The 6hφ level of MgH¹²⁺ at R = 3 bohr

An electron in ℝ³ has H = −½Δ − 12/r_A − 1/r_B in atomic units, with A and B fixed 3 apart. In ξ = (r_A+r_B)/3 and η = (r_B−r_A)/3, 6hφ has axial angular momentum m = 3, no node in ξ and 2 nodes in η. We enclose the 6hφ eigenvalue E.

Bounds are rounded outwards (lower ones down, upper ones up). Gaps and percentages come from the printed numbers, unless stated otherwise.

At R = 0 the level is the 6h state of charge 13, at −169/72. 4fφ, 5gφ and 6hφ never cross, so at large R they end at −9/2 (n = 4 on A), −72/25 (n = 5 on A) and −2 (n = 6 on A), 6hφ with parabolic numbers n₁ = 0, n₂ = 2.

With E = −(2/9)p², 2r_Ar_B(H−E) splits into
X = −∂(ξ²−1)∂ + 9/(ξ²−1) + p²(ξ²−1) − 39ξ on ξ > 1 and Y = −∂(1−η²)∂ + 9/(1−η²) + p²(1−η²) − 33η on |η| < 1.
Let α be X's lowest eigenvalue, and β Y's third. Both grow with p, and they cancel at the p of 6hφ. So any p and λ with α ≥ λ ≥ −β prove E ≥ −(2/9)p², and the reverse inequalities prove the reverse.

For a lower bound take p = 3.24 and λ = −36.5, and put ν = 39/2p = 325/54 and x = 6.48(ξ−1). Expand in Laguerre functions, f = x^(3/2) e^(−x/2) Σ cₖLₖ⁽³⁾(x), whose squared norms go as the binomials C(k+3,3). X is the diagonal 12.96(k+2) − ν(ν−1) − 39, plus D†D with D = x d/dx + x/2 − 271/54, minus 29.16/(x+12.96). D†D is a sum of squares that link neighbouring k. The last term is −9/4 plus more squares, since f²x/(x+12.96) is the minimum of (f−d)² + xd²/12.96 over a second series d with coefficients dₖ. Dropping the squares that reach k ≥ 3 can only lower X + 36.5. It leaves a diagonal tail ≥ 29.8 and this form, exact in the proof and rounded here:
−9.034c₀² + 15.70c₁² + 168.9c₂² + (3.519c₀ + 4c₁)² + 4(2.519c₁ + 5c₂)² + 2.25(c₀ − d₀)² + 9(c₁ − d₁)² + 22.5(c₂ − d₂)² + 0.6944(d₀ − d₁)² + 3.472(d₁ − d₂)².
Gaussian elimination, here and below on the exact form, gives the pivots 2.94 (d₀), 3.88 (c₀), 12.9 (d₁), 11.1 (c₁), 24.7 (d₂), 55.2 (c₂). Each negative one counts an eigenvalue under λ, and with no negative pivot, α ≥ −36.5.

On series Σ (2l+1)uₗPₗ⁽³⁾(η) of associated Legendre functions, Y − 36.5 has the form Σ C(l+3,6)[(2l+1)(l²+l−69.5)uₗ² + 33(l+4)(uₗ−uₗ₊₁)² + 10.4976(l+4)(l+5)(uₗ−uₗ₊₂)²/(2l+3)]. Dropping the squares that reach l ≥ 11 leaves a tail ≥ 62.5 and this symmetric 8×8 band matrix:
l | diagonal | to l+1 | to l+2 | pivot
3 | −106.2 | −231 | −65.32 | −106
4 | −558.5 | −1848 | −481.0 | −56.0
5 | 98.24 | −8316 | −2035 | 52128
6 | 12954 | −27720 | −6467 | 16315
7 | 80577 | −76230 | −17117 | 34237
8 | 325104 | −182952 | −39820 | 100860
9 | 956363 | −396396 | – | 439119
10 | 1.896×10⁶ | – | – | 1.34×10⁶
With 2 negative pivots, β ≥ 36.5 and E ≥ −(2/9)(3.24)² ≥ −2.333.

For an upper bound keep every square, but set the coefficients with k ≥ 3 or l ≥ 11 to zero, which can only raise α and β. At p = 3.21, λ = −36.8 and ν = 650/107, X + 36.8 gives
−9.598c₀² + 12.97c₁² + 160.8c₂² + (3.575c₀ + 4c₁)² + 4(2.575c₁ + 5c₂)² + 10(1.575c₂)² + 2.25(c₀ − d₀)² + 9(c₁ − d₁)² + 22.5(c₂ − d₂)² + 0.7009(d₀ − d₁)² + 3.505(d₁ − d₂)² + 10.51d₂²,
which is about −6.9 at (d₀, c₀, d₁, c₁, d₂, c₂) = (10, 14, −2, −4, 0, 1), so α < −36.8. Y − 36.8 gives Σ C(l+3,6)[(2l+1)(l²+l−69.8)uₗ² + 33(l+4)(uₗ−uₗ₊₁)² + 10.3041(l+4)(l+5)(uₗ−uₗ₊₂)²/(2l+3)]:
l | diagonal | to l+1 | to l+2 | pivot
3 | −109.5 | −231 | −64.11 | −109
4 | −586.3 | −1848 | −472.1 | −98.9
5 | −32.88 | −8316 | −1997 | 29664
6 | 12498 | −27720 | −6347 | 14751
7 | 79279 | −76230 | −16802 | 27017
8 | 321894 | −182952 | −39086 | 31471
9 | 1.033×10⁶ | −396396 | – | −773678
10 | 2.838×10⁶ | – | – | 3.41×10⁶
With 3 negative pivots, β < 36.8 and E < −2.289.

Keeping N Laguerre and L Legendre terms, and tuning p, gives these bounds on E. The spreads are the distances between the two bounds on α, and on β, at the true p.
N | L | α spread | β spread | lower | upper | gap/(−E) | time
0 | 0 | – | – | −8.91 | none | – | 20 ms
2 | 4 | 2 | 18 | −3.61 | −2.04 | 68% | 10 ms
2 | 6 | 2 | 4 | −2.58 | −2.26 | 14% | 9 ms
3 | 8 | 0.05 | 0.05 | −2.3124 | −2.3069 | 0.24% | 8 ms
4 | 10 | 0.0001 | 0.0002 | −2.307964 | −2.307947 | 0.00074% | 10 ms
5 | 12 | 1×10⁻⁷ | 2×10⁻⁷ | −2.307949794 | −2.307949774 | 8.7×10⁻⁷% | 10 ms
The first row, with no squares, solves 8p + 19.5/p − 380.25/p² = 44.25. With long cuts but one whole group of squares omitted, the bound is −5.24 without 33(1−η) (127% too low), −2.93 without p²(1−η²) (27% too low), −2.73 without D†D (18% too low) and −2.349 without the differences of the dₖ (1.8% too low).

Uncertified, the eigenfunctions of X and Y for 6hφ have ⟨ξ⟩ = 2.023, ⟨ξ²⟩ = 4.303, ⟨η⟩ = 0.090 and ⟨η²⟩ = 0.258. So ⟨1/r_A⟩ = (2/3)(2.023 + 0.090)/(4.303 − 0.258) = 0.348, ⟨1/r_B⟩ = (2/3)(2.023 − 0.090)/(4.303 − 0.258) = 0.319. Their unrounded values give ⟨−½Δ⟩ = 2.19 and, by the virial theorem, dE/dR = 0.039.

Changing B's charge at R = 3, cuts that reach a gap of 0.01% before rounding give:
Z_B | p | N | L | E
0 | 3.0 | 4 | 10 | [−2.0001, −1.9999]
0.25 | 3.1 | 4 | 10 | [−2.0751, −2.0750]
0.5 | 3.1 | 4 | 10 | [−2.1514, −2.1513]
0.75 | 3.2 | 4 | 9 | [−2.2292, −2.2289]
1 | 3.2 | 4 | 9 | [−2.3082, −2.3079]
1.25 | 3.3 | 4 | 9 | [−2.3885, −2.3882]
1.5 | 3.3 | 4 | 9 | [−2.4702, −2.4700]